Raising a lower bound with cutting planes, one fixed square at a time: one Si–H σ bond and one Si–Si π bond of disilene

Disilene (H₄Si₂, SMILES [SiH2]=[SiH2], with its heavy atoms numbered from the left). Bond lengths in Å: Si1–Si2 2.20; Si1–H4 1.47. We keep 4 electrons in 4 atom-centred combinations of RHF/6-31G* orbitals, and freeze the other 28. They are 1 = sp(Si1→H4), 2 = s(H4), 3 = sp(Si1), 4 = sp(Si2).

Let a_p and b_p remove an up and a down electron from orbital p, and E_pq = a_p†a_q + b_p†b_q. Then H = Σ h_pq E_pq + ½ Σ (pq|rs) (E_pq E_rs − δ_qr E_ps) is defined by these rounded integrals, with h_pq = h_qp and (pq|rs) = (qp|rs) = (rs|pq). Any others are set to zero. That can drop small repulsion integrals. With that and the rounding, this H is only a model of the active space. Energies are in millihartree.
h11 = −1203, h22 = −1330, h33 = −1124, h44 = −879, h12 = −328, h13 = −62, h14 = 15, h23 = 7, h24 = 20, h34 = 71
(11|11) = 472, (11|22) = 395, (11|33) = 357, (11|44) = 201, (22|22) = 796, (22|33) = 269, (22|44) = 163, (33|33) = 387, (33|44) = 208, (44|44) = 387
(12|12) = 14, (13|13) = 37, (14|14) = 4, (23|23) = 4, (34|34) = 5
(11|12) = 21, (11|13) = 16, (11|14) = −10, (11|23) = −4, (11|24) = −2, (11|34) = 5, (22|12) = 14, (22|13) = 12, (22|14) = −11, (22|23) = −19, (22|24) = 3, (22|34) = 4, (33|12) = −3, (33|13) = 17, (33|14) = 2, (33|23) = 3, (33|24) = −3, (44|12) = −4, (44|13) = −8, (44|14) = −4, (44|23) = 3
(12|13) = 2, (12|14) = −3, (12|23) = −2, (13|14) = 2, (13|23) = −2, (14|23) = 2

E₀ is the lowest energy of this finite-basis H for N↑ = 2 up and N↓ = 2 down electrons. Write u_p = a_p†a_p and d_p = b_p†b_p for the occupations. ⟨H⟩ is linear in the moments, the expectation values of normal-ordered products, which make up the reduced density matrices (RDMs). As H is real, we can take the state to be real, so that a product and its adjoint have the same moment. We also average every state over exchanging up and down, so that ⟨d1⟩ = ⟨u1⟩ and so on. Minimizing ⟨H⟩ over all values of the moments that meet a chosen set of necessary conditions is a semidefinite program, and gives a lower bound (the variational 2-RDM method, or bootstrap).

The N-representability conditions that we impose are:
- Sum rules: ⟨(N↑ − 2)X⟩ = ⟨(N↓ − 2)X⟩ = 0, where X is 1, a_p†a_q or b_p†b_q.
- The square O†O has ⟨O†O⟩ ≥ 0 for every real combination O of the operators in a chosen basis, so that their moment matrix ⟨A†B⟩ is positive semidefinite. It has a block for each way of changing N↑ and N↓, up to exchanging them: a†a (with b†b and 1), a†b, aa, ba, a†a†, a†b†, a and a†. Complete blocks give the P (pair), Q (hole pair) and G (particle–hole) conditions.

For a cubic operator O, the three-body terms cancel in the anticommutator {O†, O} = O†O + OO†, which we take as its square. So ⟨{O†, O}⟩ ≥ 0 is one more condition on the same moments (Erdahl). Cubic operators in the basis get blocks of their own, with entries ⟨{A†, B}⟩. The blocks are a†aa (with b†ba) and b†aa, which if complete give the T2 condition, and aaa and baa, which give T1.

This H is small enough to diagonalize, so we do that first. To make a trial state, we take the main kets of the exact lowest state, and optimize and round their amplitudes. This trial state, which we don't normalize, gives an upper bound. In its kets, pq creates the singlet pair a_p†b_q† + a_q†b_p†, and pp creates a_p†b_p†.
ψ = 200|12 34⟩ + 181|22 34⟩ + 146|11 34⟩ − 115|12 44⟩ − 112|12 33⟩ − 107|22 33⟩ − 102|22 44⟩ − 89|11 44⟩ − 80|11 33⟩ − 16|24 33⟩ − 10|23 44⟩ − 8|14 33⟩ + 7|13 24⟩ + 6|13 22⟩ − 5|13 44⟩ + 5|33 44⟩ + 4|11 22⟩ − 4|11 23⟩ − 3|11 24⟩
Its energy is U ≈ −3567.159, and its correlation energy, counted from the determinant of its most occupied natural orbitals, is 36. The orbitals hold 0.91, 1.09, 1.00 and 1.01 electrons, each rounded separately. By the gap we mean U minus the lower bound, and by a gain or loss a rise or fall of the lower bound. We also use E₀ to judge our progress and decide when to stop.

We start with every linear and quadratic operator in the basis. The bound is then −3567.909.

Instead of enlarging the basis, we now add cutting planes: single conditions ⟨{O†, O}⟩ ≥ 0, in which O has up to 5 terms with fixed coefficients. The most violated cut on a few operators is the lowest eigenvector of their moment matrix at the minimizer. We also try 1 − θ times that matrix plus θ times the trial state's, which favours an O that nearly annihilates ψ. The eigenvectors are scaled and rounded to integers.

If the square averages to −v at the minimizer and to s in ψ, then moving the minimizer a fraction v/(v + s) of the way to ψ satisfies the cut. So its gain has the ceiling gap × v/(v + s). At each step we search the cubic operators for small sets that give a violated cut, and shortlist up to ten by cheap estimates that use ψ. We make their cuts for θ = 0, 0.5, 0.8 and 0.95, and discard any that the minimizer satisfies. We try the rest by solving again, and keep the best. Those that we show or work through are picked afterwards: the winner, and a random sample that favours cuts from the same set. Choices are made before rounding, and ties or very near ties are broken arbitrarily. Gains, losses and computed bounds follow from the rounded gaps, so a very small gain or loss shows as zero. Moments, matrix entries, weights and other diagnostics are each rounded from unrounded values, so they can disagree in the last digits, or show as zero when small. Numbers are computed in floating point unless they are called proved. Proved bounds are rounded outwards, and the windows between them come from the printed numbers, as do percentages. By the minimizer we mean the optimal moments, taken near their analytic centre if they aren't unique.

The dual solution is a certificate: it writes ⟨H⟩ as the bound plus nonnegative terms, such as weighted squares. A term's slack is its value in ψ, so the slacks add up to the gap and show where the bound, or ψ, falls short. In a tight certificate, an operator's square can therefore have a large weight only if the operator nearly annihilates ψ. A certificate's split into squares isn't unique, so squares that we quote in different places can come from different splits.

Step 1. The gap is 0.750. We try 20 cuts, and show 8.
Terms with most slack, taking at most one from each block: the square of u4 + d4 + 0.94 u3 − 2.23 + … with weight 267 has 0.28; the square of a1†b1 − 0.55 a1†b2 + 0.47 a2†b1 − 0.17 a3†b3 + … with weight 278 has 0.12.
The minimizer has ⟨a1†b2†b4a3⟩ = −0.014 (−0.005 in ψ; coefficient 0 in ⟨H⟩) and ⟨a1†b3†b1a3⟩ = −0.013 (−0.008 in ψ; coefficient 74 in ⟨H⟩, counting every term with this moment). For A = b1†a2a1, B = b1†a4a3, C = b3†a4a1 and D = b3†a3a2,
⟨{A†, A}⟩ = ⟨u1⟩ + ⟨u1u2⟩ − ⟨u1d1⟩ − ⟨u1d2⟩ = 0.00045
⟨{A†, B}⟩ = ⟨a1†a2†a4a3⟩ = −0.0002, ⟨{B†, B}⟩ = ⟨u1⟩ − ⟨u1d3⟩ − ⟨u1d4⟩ + ⟨u3u4⟩ = 0.0009
⟨{A†, C}⟩ = −⟨a1†b4†b2a3⟩ = 0.0061, ⟨{B†, C}⟩ = −⟨a1†b1†b3a3⟩ = 0.0063, ⟨{C†, C}⟩ = ⟨u3⟩ + ⟨u1u4⟩ − ⟨u1d3⟩ − ⟨u3d4⟩ = 0.1312
⟨{A†, D}⟩ = ⟨a1†b3†b1a3⟩ = −0.0130, ⟨{B†, D}⟩ = ⟨a1†b2†b4a3⟩ = −0.0135, ⟨{C†, D}⟩ = ⟨a1†a4†a3a2⟩ = −0.2155, ⟨{D†, D}⟩ = ⟨u3⟩ + ⟨u2u3⟩ − ⟨u2d3⟩ − ⟨u3d3⟩ = 0.361
In ψ, these entries are 0.000634; −0.000142, 0.0012; 0.003727, 0.00221, 0.129167; −0.007513, −0.005172, −0.213524, 0.365947.
θ | O | ⟨{O†, O}⟩ | in ψ | ceiling | gain
0 | 4A + 3B + 3C + 2D | −0.061 | 0.028 | 0.51 | 0.225
0.5 | 6A + 4B + 3C + 2D | −0.10 | 0.023 | 0.61 | 0.332
0.8 | 8A + 5B + 3C + 2D | −0.13 | 0.025 | 0.63 | 0.345
0.95 | 10A + 5B + 3C + 2D | −0.15 | 0.029 | 0.63 | 0.302
0.8 | 26 b3†a4a3 + 17 b3†a2a1 − 3 b1†a4a1 − 2 b1†a3a2 | −1.1 | 0.39 | 0.55 | 0.226
0.8 | 25 b4†a4a3 + 24 b4†a2a1 + 3 b2†a3a2 + 2 b2†a4a1 − 2 b3†a4a1 | −1.7 | 0.10 | 0.71 | 0.484
0.95 | 10 b1a4a3 + 5 b1a2a1 + 3 b3a3a2 + 2 b3a4a1 | −0.15 | 0.029 | 0.63 | 0.302
0.95 | 37 b4a2a1 + 35 b4a4a3 + 4 b2a4a1 + 3 b2a3a2 − 3 b3a3a2 | −3.4 | 0.10 | 0.73 | 0.453
We keep the square of 25 b4†a4a3 + 24 b4†a2a1 + 3 b2†a3a2 + 2 b2†a4a1 − 2 b3†a4a1.

Step 2. The gap is 0.266. We try 21 cuts, and show 7.
The minimizer has ⟨u1d4⟩ = 0.2368 (0.2350 in ψ) and ⟨u1u4⟩ = 0.2258 (0.2269 in ψ). For A = b1†a4a1, B = b2†a4a2 and C = b3†a4a1,
⟨{A†, A}⟩ = ⟨u1⟩ + ⟨u1u4⟩ − ⟨u1d1⟩ − ⟨u1d4⟩ = 0.282814
⟨{A†, B}⟩ = −⟨a1†b2†b1a2⟩ = −0.293036, ⟨{B†, B}⟩ = ⟨u2⟩ + ⟨u2u4⟩ − ⟨u2d2⟩ − ⟨u2d4⟩ = 0.303913
⟨{A†, C}⟩ = ⟨a1†a3⟩ − ⟨d1a1†a3⟩ − ⟨d4a1†a3⟩ = 0.00303, ⟨{B†, C}⟩ = −⟨a1†b2†b3a2⟩ = −0.01196, ⟨{C†, C}⟩ = ⟨u3⟩ + ⟨u1u4⟩ − ⟨u1d3⟩ − ⟨u3d4⟩ = 0.1305
In ψ, these entries are 0.285416; −0.2929292, 0.301225; 0.004045, −0.01194, 0.1292.
θ | O | ⟨{O†, O}⟩ | in ψ | ceiling | gain
0 | 27A + 26B + 2C | −0.20 | 0.14 | 0.156 | 0.016
0.5 | 30A + 29B + 2C | −0.26 | 0.12 | 0.182 | 0.018
0.8 | 32A + 31B + 2C | −0.29 | 0.13 | 0.184 | 0.018
0.95 | 34A + 33B + 2C | −0.32 | 0.13 | 0.189 | 0.017
0.95 | 40 b1†a4a1 + 38 b2†a4a2 + 2 b3†a4a1 − 2 b3†a4a3 + b1†a3a2 | −0.70 | 0.13 | 0.224 | 0.037
0.8 | 27 b1a3a2 − 24 b2a3a1 − 23 b3a2a1 + 3 b3a3a2 + 2 b1a4a1 | −1.4 | 0.16 | 0.239 | 0.034
0.8 | 21 b1a3a2 − 20 b2a3a1 − 12 b3a2a1 + 2 b3a3a2 | −0.54 | 0.13 | 0.214 | 0.033
We keep the square of 40 b1†a4a1 + 38 b2†a4a2 + 2 b3†a4a1 − 2 b3†a4a3 + b1†a3a2. To see why b1†a4a1 and b2†a4a2 go together, note that b1†a4a1|12 34⟩ = −b2†a4a2|12 34⟩ and b1†a4a1|13 24⟩ = b2†a4a2|12 34⟩. In ψ, |12 34⟩ and |13 24⟩ have amplitudes 200 and 7, so they cancel in b1†a4a1 + 0.96 b2†a4a2. Its square averages to 0.0006 in ψ, against 0.29 for b1†a4a1 alone.

Step 3. The gap is 0.229. We try 16 cuts, and show 6.
Slack in each block or other part of the certificate, leaving out any that rounds to zero: a†a 0.106, a†b 0.024, aa 0.010, ba 0.010, a†a† 0.010, a†b† 0.018, cuts 0.051.
Terms with most slack: the square of u4 + d4 − 0.84 u2 − 0.84 d2 + … with weight 82 has 0.07; the square of b4†a4a3 + 0.96 b4†a2a1 + 0.12 b2†a3a2 + 0.08 b2†a4a1 + … with weight 227 has 0.036; the square of a1†b1 − 0.89 a3†b4 − 0.82 a3†b3 + 0.8 a4†b3 + … with weight 22 has 0.017.
The minimizer has ⟨a1†b3†b4a2⟩ = −0.2041 (−0.2054 in ψ; coefficient 0 in ⟨H⟩). For A = b4†a3a2, B = b3†a4a2, C = b4†a4a1 and D = b1†a3a1,
⟨{A†, A}⟩ = ⟨u4⟩ + ⟨u2u3⟩ − ⟨u2d4⟩ − ⟨u3d4⟩ = 0.12931
⟨{A†, B}⟩ = −⟨a3†b3†b4a4⟩ = −0.124600, ⟨{B†, B}⟩ = ⟨u3⟩ + ⟨u2u4⟩ − ⟨u2d3⟩ − ⟨u3d4⟩ = 0.120535
⟨{A†, C}⟩ = ⟨a1†a4†a3a2⟩ = −0.21392, ⟨{B†, C}⟩ = −⟨a1†b3†b4a2⟩ = 0.20406, ⟨{C†, C}⟩ = ⟨u4⟩ + ⟨u1u4⟩ − ⟨u1d4⟩ − ⟨u4d4⟩ = 0.3656
⟨{A†, D}⟩ = −⟨a1†b2†b1a4⟩ = −0.0093, ⟨{B†, D}⟩ = 0, ⟨{C†, D}⟩ = −⟨a1†b4†b3a4⟩ = 0.010, ⟨{D†, D}⟩ = ⟨u1⟩ + ⟨u1u3⟩ − ⟨u1d1⟩ − ⟨u1d3⟩ = 0.30
In ψ, these entries are 0.128586; −0.124586, 0.121295; −0.21352, 0.20536, 0.3665; −0.0088, 0, 0.0107, 0.30.
θ | O | ⟨{O†, O}⟩ | in ψ | ceiling | gain
0 | 36A + 29B + 5C + D | −0.17 | 0.14 | 0.126 | 0.004
0.5 | 39A + 32B + 5C + D | −0.21 | 0.14 | 0.137 | 0.004
0.8 | 40A + 33B + 5C + D | −0.22 | 0.15 | 0.136 | 0.004
0.5 | 17 b2†a4a3 − 17 b4†a3a2 − 13 b3†a4a2 − 3 b4†a4a1 − b1†a3a1 | −0.23 | 0.026 | 0.206 | 0.026
0.8 | 40 b4a4a1 − 35 b2a2a1 − 30 b3a3a1 + 7 b4a3a2 − 2 b1a4a2 | −1.1 | 0.06 | 0.217 | 0.026
0.5 | 39 b4a4a1 − 32 b3a3a1 + 5 b4a3a2 − b1a4a2 | −0.21 | 0.14 | 0.137 | 0.004
We keep the square of 17 b2†a4a3 − 17 b4†a3a2 − 13 b3†a4a2 − 3 b4†a4a1 − b1†a3a1. Note that b3†a4a2|12 44⟩ = −b4†a3a2|12 33⟩. These kets have amplitudes −115 and −112 in ψ, so they cancel in b3†a4a2 + b4†a3a2. Its square averages to 0.0007 in ψ, against 0.12 for b3†a4a2 alone.

Step 4. The gap is 0.203. We try 12 cuts, and show 4.
The minimizer has ⟨a1†a3⟩ = 0.0182 (0.0148 in ψ; coefficient −248 in ⟨H⟩) and ⟨a1†b3†b1a3⟩ = −0.0084 (−0.0075 in ψ; coefficient 74 in ⟨H⟩). For A = b3a2a1, B = b1a3a2, C = b2a3a1 and D = b3a3a2,
⟨{A†, A}⟩ = 1 − ⟨u1⟩ − ⟨u2⟩ − ⟨u3⟩ + ⟨u1u2⟩ + ⟨u1d3⟩ + ⟨u2d3⟩ = 0.00094
⟨{A†, B}⟩ = −⟨a1†b3†b1a3⟩ = 0.00835, ⟨{B†, B}⟩ = 1 − ⟨u1⟩ − ⟨u2⟩ − ⟨u3⟩ + ⟨u1d2⟩ + ⟨u1d3⟩ + ⟨u2u3⟩ = 0.28508
⟨{A†, C}⟩ = ⟨a2†b3†b2a3⟩ = 0.00891, ⟨{B†, C}⟩ = ⟨a1†b2†b1a2⟩ = 0.29301, ⟨{C†, C}⟩ = 1 − ⟨u1⟩ − ⟨u2⟩ − ⟨u3⟩ + ⟨u1u3⟩ + ⟨u1d2⟩ + ⟨u2d3⟩ = 0.30182
⟨{A†, D}⟩ = ⟨a1†a3⟩ − ⟨u2a1†a3⟩ − ⟨d3a1†a3⟩ = 0.00904, ⟨{B†, D}⟩ = −⟨a1†a3⟩ + ⟨d2a1†a3⟩ + ⟨d3a1†a3⟩ = 0.00334, ⟨{C†, D}⟩ = ⟨a1†b2†b3a2⟩ = 0.0123, ⟨{D†, D}⟩ = 1 − ⟨u2⟩ − 2⟨u3⟩ + ⟨u2u3⟩ + ⟨u2d3⟩ + ⟨u3d3⟩ = 0.130
In ψ, these entries are 0.00078; 0.00751, 0.28542; 0.00830, 0.29293, 0.30122; 0.00790, 0.0040, 0.0119, 0.129.
θ | O | ⟨{O†, O}⟩ | in ψ | ceiling | gain
0 | 24A − 20B + 19C − 3D | −0.18 | 0.24 | 0.087 | 0.003
0.5 | 18B − 17C − 15A + 2D | −0.10 | 0.13 | 0.088 | 0.002
0.8 | 36 b1†a4a1 + 33 b2†a4a2 − 19 b3†a4a3 + 2 b1†a3a2 − 2 b3†a3a2 | −0.41 | 0.17 | 0.144 | 0.005
0.5 | 39 b3†a4a3 − 35 b1†a4a1 − 33 b2†a4a2 − 5 b3†a4a1 + b3†a3a1 | −0.91 | 0.53 | 0.128 | 0.008
We keep the square of 39 b3†a4a3 − 35 b1†a4a1 − 33 b2†a4a2 − 5 b3†a4a1 + b3†a3a1.

Step 5. The gap is 0.195. We try 18 cuts, and show 7.
For A = b3a2a1, B = b4a4a1, C = b3a4a2, D = b4a4a2 and F = b1a3a2,
⟨{A†, A}⟩ = 1 − ⟨u1⟩ − ⟨u2⟩ − ⟨u3⟩ + ⟨u1u2⟩ + ⟨u1d3⟩ + ⟨u2d3⟩ = 0.000837
⟨{A†, B}⟩ = ⟨a2†b3†b4a4⟩ = −0.00207, ⟨{B†, B}⟩ = 1 − ⟨u1⟩ − 2⟨u4⟩ + ⟨u1u4⟩ + ⟨u1d4⟩ + ⟨u4d4⟩ = 0.1294
⟨{A†, C}⟩ = ⟨a1†a4⟩ − ⟨u2a1†a4⟩ − ⟨d3a1†a4⟩ = 0.00345, ⟨{B†, C}⟩ = ⟨a1†b4†b3a2⟩ = −0.2179, ⟨{C†, C}⟩ = 1 − ⟨u2⟩ − ⟨u3⟩ − ⟨u4⟩ + ⟨u2u4⟩ + ⟨u2d3⟩ + ⟨u3d4⟩ = 0.3822
⟨{A†, D}⟩ = −⟨a1†b3†b4a4⟩ = 0.00813, ⟨{B†, D}⟩ = −⟨a1†a2⟩ + ⟨u4a1†a2⟩ + ⟨d4a1†a2⟩ = 0.0022, ⟨{C†, D}⟩ = −⟨a3†a4⟩ + ⟨d2a3†a4⟩ + ⟨d4a3†a4⟩ = −0.0206, ⟨{D†, D}⟩ = 1 − ⟨u2⟩ − 2⟨u4⟩ + ⟨u2u4⟩ + ⟨u2d4⟩ + ⟨u4d4⟩ = 0.1206
⟨{A†, F}⟩ = −⟨a1†b3†b1a3⟩ = 0.00760, ⟨{B†, F}⟩ = 0, ⟨{C†, F}⟩ = ⟨a1†b3†b4a3⟩ = −0.0034, ⟨{D†, F}⟩ = ⟨a1†b3†b4a4⟩ = −0.0081, ⟨{F†, F}⟩ = 1 − ⟨u1⟩ − ⟨u2⟩ − ⟨u3⟩ + ⟨u1d2⟩ + ⟨u1d3⟩ + ⟨u2u3⟩ = 0.285
In ψ, these entries are 0.000782; −0.00166, 0.1286; 0.00228, −0.2173, 0.3818; 0.00737, 0.0030, −0.0210, 0.1214; 0.00751, 0, −0.0023, −0.0074, 0.285.
θ | O | ⟨{O†, O}⟩ | in ψ | ceiling | gain
0 | 40A − 6B − 4C − 3D − F | −0.14 | 0.18 | 0.085 | 0.002
0.5 | 40A − 4B − 3C − 3D − F | −0.12 | 0.16 | 0.084 | 0.002
0.8 | 40A − 3B − 3D − 2C − F | −0.10 | 0.12 | 0.089 | 0.001
0.8 | 38 b4†a2a1 + 18 b1†a2a1 + 7 b3†a4a1 + 5 b3†a3a2 + 3 b3†a4a2 | −0.43 | 0.15 | 0.145 | 0.007
0 | 40 b3†a4a3 − 6 b4†a3a2 + 4 b3†a3a1 + 3 b4†a3a1 − b1†a4a1 | −0.14 | 0.18 | 0.085 | 0.002
0.5 | 12 b3†a2a1 + 12 b4†a2a1 + 8 b3†a3a2 + 7 b4†a4a2 − 2 b4†a3a1 | −0.068 | 0.020 | 0.151 | 0.004
0.8 | 38 b4a4a3 + 18 b1a4a3 + 7 b3a3a2 + 5 b3a4a1 − 3 b3a3a1 | −0.43 | 0.15 | 0.145 | 0.007
We keep the square of 38 b4†a2a1 + 18 b1†a2a1 + 7 b3†a4a1 + 5 b3†a3a2 + 3 b3†a4a2.

Step 6. The gap is 0.188. We try 28 cuts, and show 8.
The minimizer has ⟨u4a1†a3⟩ = 0.0177 (0.0165 in ψ; coefficient −32 in ⟨H⟩). For A = b3†a4a3, B = b2†a2a1, C = b3†a4a1 and D = b1†a4a1,
⟨{A†, A}⟩ = ⟨u3⟩ + ⟨u3u4⟩ − ⟨u3d3⟩ − ⟨u3d4⟩ = 0.000803
⟨{A†, B}⟩ = 0, ⟨{B†, B}⟩ = ⟨u2⟩ + ⟨u1u2⟩ − ⟨u1d2⟩ − ⟨u2d2⟩ = 0.00152
⟨{A†, C}⟩ = ⟨u4a1†a3⟩ − ⟨d3a1†a3⟩ = 0.00884, ⟨{B†, C}⟩ = −⟨a2†b3†b2a4⟩ = −0.00057, ⟨{C†, C}⟩ = ⟨u3⟩ + ⟨u1u4⟩ − ⟨u1d3⟩ − ⟨u3d4⟩ = 0.1300
⟨{A†, D}⟩ = −⟨a1†b3†b1a3⟩ = 0.00746, ⟨{B†, D}⟩ = −⟨a1†b2†b4a2⟩ = −0.01037, ⟨{C†, D}⟩ = ⟨a1†a3⟩ − ⟨d1a1†a3⟩ − ⟨d4a1†a3⟩ = 0.0033, ⟨{D†, D}⟩ = ⟨u1⟩ + ⟨u1u4⟩ − ⟨u1d1⟩ − ⟨u1d4⟩ = 0.285
In ψ, these entries are 0.000782; 0, 0.00136; 0.007897, −0.00043, 0.1292; 0.00751, −0.00937, 0.0040, 0.2854.
θ | O | ⟨{O†, O}⟩ | in ψ | ceiling | gain
0 | 28A − 7B − 2C − D | −0.047 | 0.050 | 0.091 | 0.002
0.5 | 29A − 7B − 2C − D | −0.051 | 0.048 | 0.097 | 0.002
0.8 | 30A − 8B − 2C − D | −0.054 | 0.047 | 0.101 | 0.002
0.95 | 31A − 8B − 2C − D | −0.056 | 0.048 | 0.101 | 0.002
0.5 | 10 b2†a4a3 − 10 b4†a4a3 − 9 b1†a2a1 + 4 b2†a2a1 + b3†a4a1 | −0.042 | 0.019 | 0.129 | 0.010
0.5 | 32 b3†a4a3 + 23 b2†a4a3 + 6 b3†a4a2 − 4 b4†a4a1 − 3 b3†a4a1 | −0.22 | 0.15 | 0.112 | 0.004
0.8 | 11 b2a2a1 − 11 b4a2a1 − 10 b1a4a3 + 5 b2a4a3 + b3a3a2 | −0.051 | 0.021 | 0.133 | 0.009
0.95 | 31 b3a2a1 − 8 b2a4a3 − 2 b3a3a2 − b1a3a2 | −0.056 | 0.048 | 0.101 | 0.002
We keep the square of 10 b2†a4a3 − 10 b4†a4a3 − 9 b1†a2a1 + 4 b2†a2a1 + b3†a4a1.

Step 7. The gap is 0.178. We try 18 cuts, and show 6.
The minimizer has ⟨u2d3⟩ = 0.2779 (0.2765 in ψ) and ⟨a1†b4†b3a3⟩ = −0.0095 (−0.0082 in ψ; coefficient 0 in ⟨H⟩). For A = b3†a4a2, B = b1†a3a2, C = b2†a3a1, D = b4†a3a2 and F = b1†a3a1,
⟨{A†, A}⟩ = ⟨u3⟩ + ⟨u2u4⟩ − ⟨u2d3⟩ − ⟨u3d4⟩ = 0.12029
⟨{A†, B}⟩ = −⟨a1†b4†b3a3⟩ = 0.009492, ⟨{B†, B}⟩ = ⟨u1⟩ − ⟨u1d2⟩ − ⟨u1d3⟩ + ⟨u2u3⟩ = 0.210474
⟨{A†, C}⟩ = 0, ⟨{B†, C}⟩ = −⟨a1†b1†b2a2⟩ = −0.200238, ⟨{C†, C}⟩ = ⟨u2⟩ + ⟨u1u3⟩ − ⟨u1d2⟩ − ⟨u2d3⟩ = 0.20069
⟨{A†, D}⟩ = −⟨a3†b3†b4a4⟩ = −0.124429, ⟨{B†, D}⟩ = ⟨a1†a4⟩ − ⟨d2a1†a4⟩ − ⟨d3a1†a4⟩ = −0.007511, ⟨{C†, D}⟩ = −⟨a1†b4†b2a2⟩ = −0.00306, ⟨{D†, D}⟩ = ⟨u4⟩ + ⟨u2u3⟩ − ⟨u2d4⟩ − ⟨u3d4⟩ = 0.12938
⟨{A†, F}⟩ = 0, ⟨{B†, F}⟩ = −⟨d1a1†a2⟩ + ⟨u3a1†a2⟩ = 0.02608, ⟨{C†, F}⟩ = ⟨a1†a2⟩ − ⟨d1a1†a2⟩ − ⟨d3a1†a2⟩ = 0.02731, ⟨{D†, F}⟩ = −⟨a1†b2†b1a4⟩ = −0.00897, ⟨{F†, F}⟩ = ⟨u1⟩ + ⟨u1u3⟩ − ⟨u1d1⟩ − ⟨u1d3⟩ = 0.3018
In ψ, these entries are 0.121295; 0.008216, 0.209698; 0, −0.200532, 0.201826; −0.1245864, −0.007092, −0.002518, 0.128586; 0, 0.025254, 0.027794, −0.00881, 0.3011.
θ | O | ⟨{O†, O}⟩ | in ψ | ceiling | gain
0 | 21A − 19B − 19C + 19D + 4F | −0.27 | 0.064 | 0.144 | 0.004
0.5 | 33A + 30D − 28B − 28C + 6F | −0.64 | 0.14 | 0.146 | 0.004
0.8 | 24A + 22D − 19B − 19C + 4F | −0.32 | 0.059 | 0.150 | 0.004
0.95 | 40A + 37D − 31B − 31C + 6F | −0.72 | 0.25 | 0.132 | 0.003
0 | 40 b4a2a1 + 34 b4a4a3 + 4 b2a4a1 − 4 b3a3a2 + 3 b2a3a2 | −0.15 | 0.18 | 0.081 | 0.003
0 | 21 b3a3a1 + 19 b1a4a1 − 19 b4a4a1 − 19 b2a4a2 + 4 b1a4a2 | −0.27 | 0.064 | 0.144 | 0.004
We keep the square of 33 b3†a4a2 + 30 b4†a3a2 − 28 b1†a3a2 − 28 b2†a3a1 + 6 b1†a3a1. Note that (b2†a3a1)†|22 34⟩ = −(b1†a3a2)†|11 34⟩. These kets have amplitudes 181 and 146 in ψ, so they cancel in the adjoint of b2†a3a1 + 1.2 b1†a3a2. Its square averages to 0.023 in ψ, against 0.20 for b2†a3a1 alone.

Step 8. The gap is 0.174. We try 14 cuts, and show 7.
The minimizer has ⟨u2d3⟩ = 0.2780 (0.2765 in ψ) and ⟨d3a2†a3⟩ = 0.0167 (0.0156 in ψ; coefficient 12 in ⟨H⟩). For A = b2†a4a3, B = b3†a3a2, C = b1†a3a1, D = b2†a3a2 and F = b4†a4a2,
⟨{A†, A}⟩ = ⟨u2⟩ − ⟨u2d3⟩ − ⟨u2d4⟩ + ⟨u3u4⟩ = 0.000383
⟨{A†, B}⟩ = ⟨a2†b2†b4a3⟩ = −0.000875, ⟨{B†, B}⟩ = ⟨u3⟩ + ⟨u2u3⟩ − ⟨u2d3⟩ − ⟨u3d3⟩ = 0.36526
⟨{A†, C}⟩ = ⟨a1†b2†b1a4⟩ = 0.009022, ⟨{B†, C}⟩ = −⟨a1†b2†b1a3⟩ = −0.004865, ⟨{C†, C}⟩ = ⟨u1⟩ + ⟨u1u3⟩ − ⟨u1d1⟩ − ⟨u1d3⟩ = 0.30178
⟨{A†, D}⟩ = ⟨d2a2†a4⟩ − ⟨u3a2†a4⟩ = −0.008597, ⟨{B†, D}⟩ = ⟨a2†a3⟩ − ⟨d2a2†a3⟩ − ⟨d3a2†a3⟩ = −0.010909, ⟨{C†, D}⟩ = −⟨a1†b2†b1a2⟩ = −0.293026, ⟨{D†, D}⟩ = ⟨u2⟩ + ⟨u2u3⟩ − ⟨u2d2⟩ − ⟨u2d3⟩ = 0.28557
⟨{A†, F}⟩ = −⟨a2†b2†b4a3⟩ = 0.000875, ⟨{B†, F}⟩ = −⟨a3†b4†b3a4⟩ = −0.373392, ⟨{C†, F}⟩ = 0, ⟨{D†, F}⟩ = −⟨a2†b4†b3a4⟩ = 0.015595, ⟨{F†, F}⟩ = ⟨u4⟩ + ⟨u2u4⟩ − ⟨u2d4⟩ − ⟨u4d4⟩ = 0.38216
In ψ, these entries are 0.000472; −0.000777, 0.365947; 0.008808, −0.004116, 0.301077; −0.008395, −0.009761, −0.292929, 0.285996; 0.000777, −0.373461, 0, 0.013877, 0.38161.
θ | O | ⟨{O†, O}⟩ | in ψ | ceiling | gain
0 | 39A − 32B − 31C − 30D − 30F | −0.45 | 0.27 | 0.109 | 0.002
0.5 | 40A − 30C − 30B − 29D − 29F | −0.20 | 0.36 | 0.062 | 0.000
0.8 | 40A − 29B − 28C − 28D − 27F | −0.17 | 0.47 | 0.046 | 0.000
0.95 | 40A − 28C − 28B − 27D − 27F | −0.23 | 0.29 | 0.077 | 0.000
0.5 | 40 b3†a4a3 − 38 b1†a2a1 − 23 b4†a4a3 − 13 b1†a4a2 − 13 b2†a4a1 | −0.37 | 0.22 | 0.109 | 0.002
0 | 39 b2a2a1 − 32 b3a4a1 + 31 b1a4a2 + 30 b4a3a1 − 30 b2a4a1 | −0.45 | 0.27 | 0.109 | 0.002
0.95 | 40 b3a2a1 − 38 b1a4a3 − 23 b4a2a1 + 13 b1a3a1 − 12 b2a3a2 | −0.31 | 0.27 | 0.093 | 0.001
We keep the square of 39 b2†a4a3 − 32 b3†a3a2 − 31 b1†a3a1 − 30 b2†a3a2 − 30 b4†a4a2. Note that b3†a3a2|12 34⟩ = −b4†a4a2|12 34⟩ and b3†a3a2|13 24⟩ = b4†a4a2|12 34⟩. In ψ, |12 34⟩ and |13 24⟩ have amplitudes 200 and 7, so they cancel in b3†a3a2 + 0.96 b4†a4a2. Its square averages to 0.0006 in ψ, against 0.37 for b3†a3a2 alone.

Step 9. The gap is 0.172. We try 11 cuts, and show 5.
The minimizer has ⟨u3d3⟩ = 0.1251 (0.1240 in ψ). For A = b3†a4a3, B = b4†a4a3, C = b1†a4a1, D = b2†a3a2 and F = b4†a3a2,
⟨{A†, A}⟩ = ⟨u3⟩ + ⟨u3u4⟩ − ⟨u3d3⟩ − ⟨u3d4⟩ = 0.000845
⟨{A†, B}⟩ = ⟨a3†a4⟩ − ⟨d3a3†a4⟩ − ⟨d4a3†a4⟩ = 0.000777, ⟨{B†, B}⟩ = ⟨u4⟩ + ⟨u3u4⟩ − ⟨u3d4⟩ − ⟨u4d4⟩ = 0.001321
⟨{A†, C}⟩ = −⟨a1†b3†b1a3⟩ = 0.00832, ⟨{B†, C}⟩ = −⟨a1†b3†b1a4⟩ = −0.00020, ⟨{C†, C}⟩ = ⟨u1⟩ + ⟨u1u4⟩ − ⟨u1d1⟩ − ⟨u1d4⟩ = 0.285
⟨{A†, D}⟩ = ⟨a2†b3†b2a4⟩ = 0.00056, ⟨{B†, D}⟩ = ⟨a2†b4†b2a4⟩ = −0.00760, ⟨{C†, D}⟩ = 0, ⟨{D†, D}⟩ = ⟨u2⟩ + ⟨u2u3⟩ − ⟨u2d2⟩ − ⟨u2d3⟩ = 0.286
⟨{A†, F}⟩ = ⟨a2†b3†b4a4⟩ = −0.00175, ⟨{B†, F}⟩ = −⟨u3a2†a4⟩ + ⟨d4a2†a4⟩ = −0.00696, ⟨{C†, F}⟩ = 0, ⟨{D†, F}⟩ = ⟨a2†a4⟩ − ⟨d2a2†a4⟩ − ⟨d3a2†a4⟩ = 0.002, ⟨{F†, F}⟩ = ⟨u4⟩ + ⟨u2u3⟩ − ⟨u2d4⟩ − ⟨u3d4⟩ = 0.129
In ψ, these entries are 0.000782; 0.000603, 0.001215; 0.00751, −0.00017, 0.285; 0.00043, −0.00693, 0, 0.286; −0.00166, −0.00688, 0, 0.002, 0.129.
θ | O | ⟨{O†, O}⟩ | in ψ | ceiling | gain
0 | 40A − 35B − C − D − F | −0.10 | 0.27 | 0.046 | 0.001
0.5 | 40A − 36B − C − D − F | −0.10 | 0.28 | 0.045 | 0.001
0 | 40 b4†a2a1 − 20 b1†a2a1 − 2 b4†a3a2 + b1†a3a2 + b2†a3a2 | −0.13 | 0.17 | 0.075 | 0.002
0.5 | 40 b3a2a1 − 36 b4a2a1 − b2a4a1 − b4a4a1 − b1a3a2 | −0.10 | 0.28 | 0.045 | 0.001
0.5 | 40 b4a4a3 − 17 b1a4a3 − 2 b4a4a1 + b1a4a1 + b2a4a1 | −0.10 | 0.16 | 0.066 | 0.002
We keep the square of 40 b4†a2a1 − 20 b1†a2a1 − 2 b4†a3a2 + b1†a3a2 + b2†a3a2.

Step 10. The gap is 0.170. We try 11 cuts, and show 4.
Slack by part: a†a 0.055, a†b 0.005, aa 0.008, ba 0.008, a†a† 0.008, a†b† 0.015, cuts 0.071.
Terms with most slack: the square of u4 + d4 − 0.73 u2 − 0.82 + … with weight 45 has 0.034; the square of b4†a4a3 + 0.96 b4†a2a1 + 0.12 b2†a3a2 + 0.08 b2†a4a1 + … with weight 169 has 0.027; the square of b4†a2a1 + 0.47 b1†a2a1 + 0.18 b3†a4a1 + 0.13 b3†a3a2 + … with weight 120 has 0.013.
For A = b3a2a1, B = b3a3a1, C = b4a4a2, D = b3a4a2 and F = b1a3a2,
⟨{A†, A}⟩ = 1 − ⟨u1⟩ − ⟨u2⟩ − ⟨u3⟩ + ⟨u1u2⟩ + ⟨u1d3⟩ + ⟨u2d3⟩ = 0.000832
⟨{A†, B}⟩ = −⟨a2†a3⟩ + ⟨u1a2†a3⟩ + ⟨d3a2†a3⟩ = −0.001342, ⟨{B†, B}⟩ = 1 − ⟨u1⟩ − 2⟨u3⟩ + ⟨u1u3⟩ + ⟨u1d3⟩ + ⟨u3d3⟩ = 0.12025
⟨{A†, C}⟩ = −⟨a1†b3†b4a4⟩ = 0.008043, ⟨{B†, C}⟩ = 0, ⟨{C†, C}⟩ = 1 − ⟨u2⟩ − 2⟨u4⟩ + ⟨u2u4⟩ + ⟨u2d4⟩ + ⟨u4d4⟩ = 0.1205
⟨{A†, D}⟩ = ⟨a1†a4⟩ − ⟨u2a1†a4⟩ − ⟨d3a1†a4⟩ = 0.002232, ⟨{B†, D}⟩ = ⟨a1†a3†a4a2⟩ = −0.2081, ⟨{C†, D}⟩ = −⟨a3†a4⟩ + ⟨d2a3†a4⟩ + ⟨d4a3†a4⟩ = −0.0203, ⟨{D†, D}⟩ = 1 − ⟨u2⟩ − ⟨u3⟩ − ⟨u4⟩ + ⟨u2u4⟩ + ⟨u2d3⟩ + ⟨u3d4⟩ = 0.3823
⟨{A†, F}⟩ = −⟨a1†b3†b1a3⟩ = 0.008016, ⟨{B†, F}⟩ = ⟨a1†b2†b1a3⟩ = 0.0047, ⟨{C†, F}⟩ = ⟨a1†b3†b4a4⟩ = −0.00804, ⟨{D†, F}⟩ = ⟨a1†b3†b4a3⟩ = −0.0023, ⟨{F†, F}⟩ = 1 − ⟨u1⟩ − ⟨u2⟩ − ⟨u3⟩ + ⟨u1d2⟩ + ⟨u1d3⟩ + ⟨u2u3⟩ = 0.285
In ψ, these entries are 0.000782; −0.00156, 0.1213; 0.00737, 0, 0.1214; 0.00228, −0.2092, −0.0210, 0.3818; 0.00751, 0.0041, −0.0074, −0.0023, 0.285.
θ | O | ⟨{O†, O}⟩ | in ψ | ceiling | gain
0.5 | 40A − 3B − 3C − 2D − F | −0.065 | 0.10 | 0.067 | 0.000
0 | 28 b3†a4a3 − 7 b2†a2a1 − 2 b3†a4a1 − b1†a4a1 | −0.036 | 0.050 | 0.071 | 0.001
0.8 | 40 b3†a4a3 + 3 b3†a4a2 + 3 b4†a3a1 + 2 b3†a3a1 − b1†a4a1 | −0.065 | 0.10 | 0.067 | 0.000
0.5 | 40 b3a2a1 − 29 b3a4a1 + 26 b4a3a1 − 6 b3a3a2 − 2 b1a3a2 | −0.19 | 0.39 | 0.056 | 0.000
We keep the square of 28 b3†a4a3 − 7 b2†a2a1 − 2 b3†a4a1 − b1†a4a1.

Step 11. The gap is 0.169. We try 12 cuts, and show 5.
The minimizer has ⟨u2d3⟩ = 0.2779 (0.2765 in ψ) and ⟨d2a1†a3⟩ = 0.0112 (0.0102 in ψ; coefficient 48 in ⟨H⟩). For A = b3†a2a1, B = b4†a2a1, C = b1†a2a1, D = b3†a4a1 and F = b3†a3a2,
⟨{A†, A}⟩ = ⟨u3⟩ + ⟨u1u2⟩ − ⟨u1d3⟩ − ⟨u2d3⟩ = 0.001057
⟨{A†, B}⟩ = ⟨a3†a4⟩ − ⟨d1a3†a4⟩ − ⟨d2a3†a4⟩ = −0.000788, ⟨{B†, B}⟩ = ⟨u4⟩ + ⟨u1u2⟩ − ⟨u1d4⟩ − ⟨u2d4⟩ = 0.000631
⟨{A†, C}⟩ = ⟨a1†a3⟩ − ⟨d1a1†a3⟩ − ⟨d2a1†a3⟩ = −0.0004184, ⟨{B†, C}⟩ = ⟨a1†a4⟩ − ⟨d1a1†a4⟩ − ⟨d2a1†a4⟩ = 0.000070, ⟨{C†, C}⟩ = ⟨u1⟩ + ⟨u1u2⟩ − ⟨u1d1⟩ − ⟨u1d2⟩ = 0.000643
⟨{A†, D}⟩ = ⟨u1a2†a4⟩ − ⟨d3a2†a4⟩ = −0.006602, ⟨{B†, D}⟩ = −⟨a2†b3†b4a4⟩ = 0.001638, ⟨{C†, D}⟩ = −⟨a1†b4†b2a3⟩ = 0.004126, ⟨{D†, D}⟩ = ⟨u3⟩ + ⟨u1u4⟩ − ⟨u1d3⟩ − ⟨u3d4⟩ = 0.13017
⟨{A†, F}⟩ = −⟨u2a1†a3⟩ + ⟨d3a1†a3⟩ = 0.009805, ⟨{B†, F}⟩ = ⟨a1†b3†b4a3⟩ = −0.00235, ⟨{C†, F}⟩ = ⟨a1†b3†b1a3⟩ = −0.00834, ⟨{D†, F}⟩ = ⟨a1†a4†a3a2⟩ = −0.2138, ⟨{F†, F}⟩ = ⟨u3⟩ + ⟨u2u3⟩ − ⟨u2d3⟩ − ⟨u3d3⟩ = 0.3653
In ψ, these entries are 0.001053; −0.000603, 0.00062; −0.000398, 0.000006, 0.00063; −0.00647, 0.00166, 0.00373, 0.1292; 0.01032, −0.00228, −0.0075, −0.2135, 0.3659.
θ | O | ⟨{O†, O}⟩ | in ψ | ceiling | gain
0 | 33A + 29B + 19C + 7D + 4F | −0.30 | 0.21 | 0.099 | 0.004
0.5 | 13A + 12B + 8C + 2D + F | −0.046 | 0.023 | 0.113 | 0.003
0.8 | 14A + 13B + 10C + 2D + F | −0.050 | 0.026 | 0.111 | 0.003
0 | 29 b4†a2a1 + 28 b3†a2a1 + 9 b1†a2a1 + b3†a4a1 | −0.11 | 0.15 | 0.072 | 0.002
0.8 | 40 b2a2a1 − 4 b4a4a1 − 3 b4a3a2 + b2a3a1 + b2a4a1 | −0.053 | 0.14 | 0.046 | 0.001
We keep the square of 33 b3†a2a1 + 29 b4†a2a1 + 19 b1†a2a1 + 7 b3†a4a1 + 4 b3†a3a2.

Steps 12 to 20, showing only what we keep:
step | gap | θ | O | ⟨{O†, O}⟩ | in ψ | ceiling | gain
12 | 0.165 | 0.95 | 20 b2†a4a3 + 14 b3†a2a1 + 8 b2†a3a2 + 7 b1†a3a1 − b4†a4a1 | −0.070 | 0.032 | 0.113 | 0.008
13 | 0.157 | 0.8 | 40 b3†a4a3 + 38 b1†a4a3 − 3 b1†a4a1 + 2 b2†a4a1 + 2 b3†a3a2 | −0.41 | 0.12 | 0.121 | 0.006
14 | 0.151 | 0 | 33 b2†a4a3 − 21 b1†a2a1 − 21 b1†a3a1 − 20 b2†a3a2 + 2 b3†a4a1 | −0.13 | 0.18 | 0.063 | 0.001
15 | 0.150 | 0.5 | 36 b3†a2a1 + 34 b3†a4a3 − 3 b1†a4a1 + 3 b4†a3a2 − 2 b1†a3a2 | −0.26 | 0.070 | 0.118 | 0.012
16 | 0.138 | 0 | 11 b3†a2a1 + 9 b4†a2a1 + 7 b2†a4a3 − 7 b4†a4a3 − b4†a3a1 | −0.017 | 0.018 | 0.067 | 0.003
17 | 0.135 | 0 | 40 b4†a2a1 − 12 b1†a2a1 − 7 b4†a3a2 − 3 b4†a4a1 − b1†a3a1 | −0.084 | 0.24 | 0.035 | 0.001
18 | 0.134 | 0.5 | 38 b4†a2a1 + 23 b3†a3a2 + 18 b4†a4a2 + 7 b3†a4a1 + 3 b3†a4a2 | −0.28 | 0.15 | 0.087 | 0.001
19 | 0.133 | 0 | 36 b4†a2a1 − 12 b4†a3a2 − 10 b3†a4a2 − 5 b1†a2a1 − b1†a3a1 | −0.072 | 0.12 | 0.050 | 0.001
20 | 0.132 | 0.8 | 40 b1†a2a1 + 19 b4†a4a3 + 7 b1†a4a2 + 7 b2†a4a1 + 2 b3†a3a2 | −0.10 | 0.16 | 0.051 | 0.001

With 20 cuts, the bound is −3567.290 and the gap is 0.131. We stop here, because our limited search finds no candidate that gains much, though a wider one might. These are the cuts' weights in the final certificate, and what each is now worth:
step | gain when added | weight now | loss if removed now
1 | 0.484 | 0.019 | 0.000
2 | 0.037 | 0.042 | 0.002
3 | 0.026 | 0.20 | 0.021
4 | 0.008 | 0 | 0.000
5 | 0.007 | 0.059 | 0.005
6 | 0.010 | 0 | 0.000
7 | 0.004 | 0.018 | 0.005
8 | 0.002 | 0.020 | 0.011
9 | 0.002 | 0.011 | 0.000
10 | 0.001 | 0.12 | 0.002
11 | 0.004 | 0.048 | 0.005
12 | 0.008 | 0.20 | 0.006
13 | 0.006 | 0.035 | 0.009
14 | 0.001 | 0.002 | 0.000
15 | 0.012 | 0.089 | 0.017
16 | 0.003 | 0.26 | 0.002
17 | 0.001 | 0.014 | 0.000
18 | 0.001 | 0.004 | 0.000
19 | 0.001 | 0.040 | 0.001
20 | 0.001 | 0.038 | 0.001
Putting the cuts' terms into the basis instead (24 more operators), so that the solver can choose the coefficients, leaves a gap of 0.016.

For comparison, we can always take the most violated cut that we find, with θ = 0. That gives these cuts and gaps: 13 b4†a2a1 + 13 b4†a4a3 + 3 b2†a3a2 + 2 b2†a4a1 − b3†a4a1 → 0.509; 16 b2†a4a3 + 13 b2†a2a1 − 6 b4†a3a2 − 4 b4†a4a1 − b1†a3a2 → 0.298; 20 b3†a4a3 − 16 b1†a4a1 − 13 b2†a4a2 − 2 b1†a3a2 − 2 b3†a4a1 → 0.257; 21 b3†a2a1 + 15 b3†a4a3 + 14 b4†a3a2 + 13 b3†a4a2 − b1†a4a1 → 0.241; 21 b2†a4a3 − 18 b4†a4a3 + 10 b3†a4a3 − 5 b4†a3a2 − 3 b4†a4a1 → 0.231; 35 b4†a2a1 + 26 b3†a2a1 + 10 b2†a3a2 + 9 b1†a3a1 − b1†a4a1 → 0.224; 40 b3†a4a3 − 3 b3†a4a1 − 2 b1†a4a1 − b1†a3a2 → 0.221; 28 b2†a3a2 + 27 b1†a3a1 + 21 b4†a2a1 + 18 b3†a3a2 + 16 b4†a4a2 → 0.216; 17 b4†a3a2 − 16 b2†a4a3 + 13 b3†a4a2 + 3 b4†a4a1 + b1†a3a1 → 0.205; 29 b3†a4a3 − 22 b1†a4a1 − 19 b2†a4a2 + 3 b4†a3a1 − 2 b1†a3a2 → 0.199. After as many cuts, the search above had 0.169.

Completing every cubic block would leave a gap of 0.007.

The sum-of-squares certificate for the conditions that we chose, rounded to rational numbers and verified in exact arithmetic, proves E₀ ≥ −3567.290.

With the trial state, we have proved −3567.290 ≤ E₀ ≤ −3567.159, a window of 0.131, or 0.36% of ψ's correlation energy. Our earlier diagonalization gave E₀ ≈ −3567.166, so the lower bound is off by 0.124 and the upper by 0.007.